He⁺ in a spherical cavity with a screening cloud: hypervirial bounds

In atomic units, H = −½∇² − 2/r + 1.5 − 0.125r² acts in the 3D continuum region r < 2, with ψ = 0 at r = 2. The terms after the first two are the potential of a uniform cloud of charge −2 that fills the ball. Use moments of the density to locate E, the lowest level with ℓ = 1, and its force on the wall at r = R = 2, meaning −∂E/∂R at fixed potential. Levels are counted within that sector.

Bounds, including intermediate ones, are rounded outwards (lower ones down, upper ones up). Gaps come from the printed numbers.

With r = 2x and e = 8E, u = r × (radial function) obeys −u″ + Qu = eu, where Q = 2/x² − 8/x + 12 − 4x². Let ∫u² dx = 1 and w = u′(1)². For g(0) = 0, the commutator with g∂ + ∂g gives ⟨Dg⟩ = g(1)w, where Dg = ½g‴ + 2(e − Q)g′ − Q′g. So
  g = x: w = 2e + 8⟨1/x⟩ − 24 + 16⟨x²⟩
  g = x²: w = 4e⟨x⟩ − 4⟨1/x⟩ + 24 − 48⟨x⟩ + 24⟨x³⟩
  g = x³: w = 6e⟨x²⟩ − 5 + 40⟨x⟩ − 72⟨x²⟩ + 32⟨x⁴⟩
  g = x⁴: w = 8e⟨x³⟩ + 56⟨x²⟩ − 96⟨x³⟩ + 40⟨x⁵⟩
  g = x⁵: w = 10e⟨x⁴⟩ + 14⟨x²⟩ + 72⟨x³⟩ − 120⟨x⁴⟩ + 48⟨x⁶⟩
  g = x⁶: w = 12e⟨x⁵⟩ + 40⟨x³⟩ + 88⟨x⁴⟩ − 144⟨x⁵⟩ + 56⟨x⁷⟩
  g = x⁷: w = 14e⟨x⁶⟩ + 81⟨x⁴⟩ + 104⟨x⁵⟩ − 168⟨x⁶⟩ + 64⟨x⁸⟩
If Dg > 0 inside and g(1) ≤ 0, the two sides have opposite signs, so no level has that e. Dg is linear in e, so checking two energies excludes all between. The windows below are placed knowing the levels, from local-energy bounds.

The terms 1.5 − 0.125r² are at least 1. Removing the wall at r = 2 lowers every level, to the Coulomb level n = 1 + 1 = 2, so E ≥ −2²/(2·2²) + 1 = 0.5000. The search therefore starts at e = 4.

g = x − 2x² + x³ has g(1) = 0 and
  x·Dg = e(2x − 8x² + 6x³) + 16 − 77x + 136x² − 56x³ − 48x⁴ + 32x⁵.
At e = 4 that is 16 − 69x + 104x² − 32x³ − 48x⁴ + 32x⁵, which stays above 1.3 on 0 < x < 1, coming closest near x = 0.58.
At e = 7 that is 16 − 63x + 80x² − 14x³ − 48x⁴ + 32x⁵, which stays above 0.13 on 0 < x < 1, coming closest near x = 0.67.
This excludes 4 ≤ e ≤ 7.

g = x − 4x³ + 3x⁴ has g(1) = 0 and
  x·Dg = e(2x − 24x³ + 24x⁴) + 8 − 4x − 160x² + 472x³ − 288x⁴ − 128x⁵ + 120x⁶.
At e = 7 that is 8 + 10x − 160x² + 304x³ − 120x⁴ − 128x⁵ + 120x⁶, which stays above 1.3 on 0 < x < 1, coming closest near x = 0.50.
At e = 9 that is 8 + 14x − 160x² + 256x³ − 72x⁴ − 128x⁵ + 120x⁶, which stays above 0.18 on 0 < x < 1, coming closest near x = 0.55.
This excludes 7 ≤ e ≤ 9.

g = x − 6x³ + 6x⁴ − x⁶ has g(1) = 0 and
  x·Dg = e(2x − 36x³ + 48x⁴ − 12x⁶) + 8 + 6x − 240x² + 784x³ − 616x⁴ − 280x⁵ + 384x⁶ − 56x⁸.
At e = 9 that is 8 + 24x − 240x² + 460x³ − 184x⁴ − 280x⁵ + 276x⁶ − 56x⁸, which stays above 1.3 on 0 < x < 1, coming closest near x = 0.52.
At e = 10 that is 8 + 26x − 240x² + 424x³ − 136x⁴ − 280x⁵ + 264x⁶ − 56x⁸, which stays above 0.54 on 0 < x < 1, coming closest near x = 0.54.
This excludes 9 ≤ e ≤ 10.

g = x + 2x² − 112x³ + 477x⁴ − 786x⁵ + 572x⁶ − 154x⁷ has g(1) = 0 and
  x·Dg = e(2x + 8x² − 672x³ + 3816x⁴ − 7860x⁵ + 6864x⁶ − 2156x⁷) + 584x − 4576x² + 23788x³ − 79456x⁴ + 128598x⁵ − 79304x⁶ − 11856x⁷ + 32032x⁸ − 9856x⁹.
At e = 24 that is 632x − 4384x² + 7660x³ + 12128x⁴ − 60042x⁵ + 85432x⁶ − 63600x⁷ + 32032x⁸ − 9856x⁹, which stays above 1.9x on 0 < x < 1, coming closest near x = 1.
At e = 31 that is 646x − 4328x² + 2956x³ + 38840x⁴ − 115062x⁵ + 133480x⁶ − 78692x⁷ + 32032x⁸ − 9856x⁹, which stays above x on 0 < x < 1, coming closest near x = 0.75.
This excludes 24 ≤ e ≤ 31.

Local-energy bounds show that the lowest level is the only one between e = 10 and 24, with the next Δ ≈ 35.7 higher. For each degree of g, linear programs extend chains of excluded windows inwards from those two values until the steps become small, each aimed part of the way to the known level and checked exactly. On what is left, any g with g(1) = 1 puts w between the extremes of Dg.
degree | new windows | e ≥ | e ≤ | gap/Δ | w ≥ | w ≤ | seconds
4 | 0 | 10 | 24 | 0.39 | 15 | 48 | 0.06
6 | 1 | 11 | 24 | 0.36 | 19 | 48 | 0.09
8 | 22 | 15.24 | 15.37 | 0.0036 | 28.10 | 28.37 | 0.5
10 | 18 | 15.271 | 15.309 | 0.0011 | 28.163 | 28.246 | 0.6
12 | 31 | 15.2804 | 15.2847 | 1.2e-4 | 28.1828 | 28.1923 | 1
14 | 8 | 15.2809 | 15.2827 | 5.0e-5 | 28.1839 | 28.1878 | 0.6
The best of these give 1.91011 ≤ E ≤ 1.91034, and the force w/(2R³) = w/16 lies between 1.76149 and 1.76174.

The eigenfunction has e ≈ 15.28, ⟨1/x⟩ ≈ 2.040, ⟨x⟩ ≈ 0.5516 and ⟨x²⟩ ≈ 0.3315 (uncertified), so the first relation reads w ≈ 30.56 + 16.32 − 24.00 + 5.30 ≈ 28.2.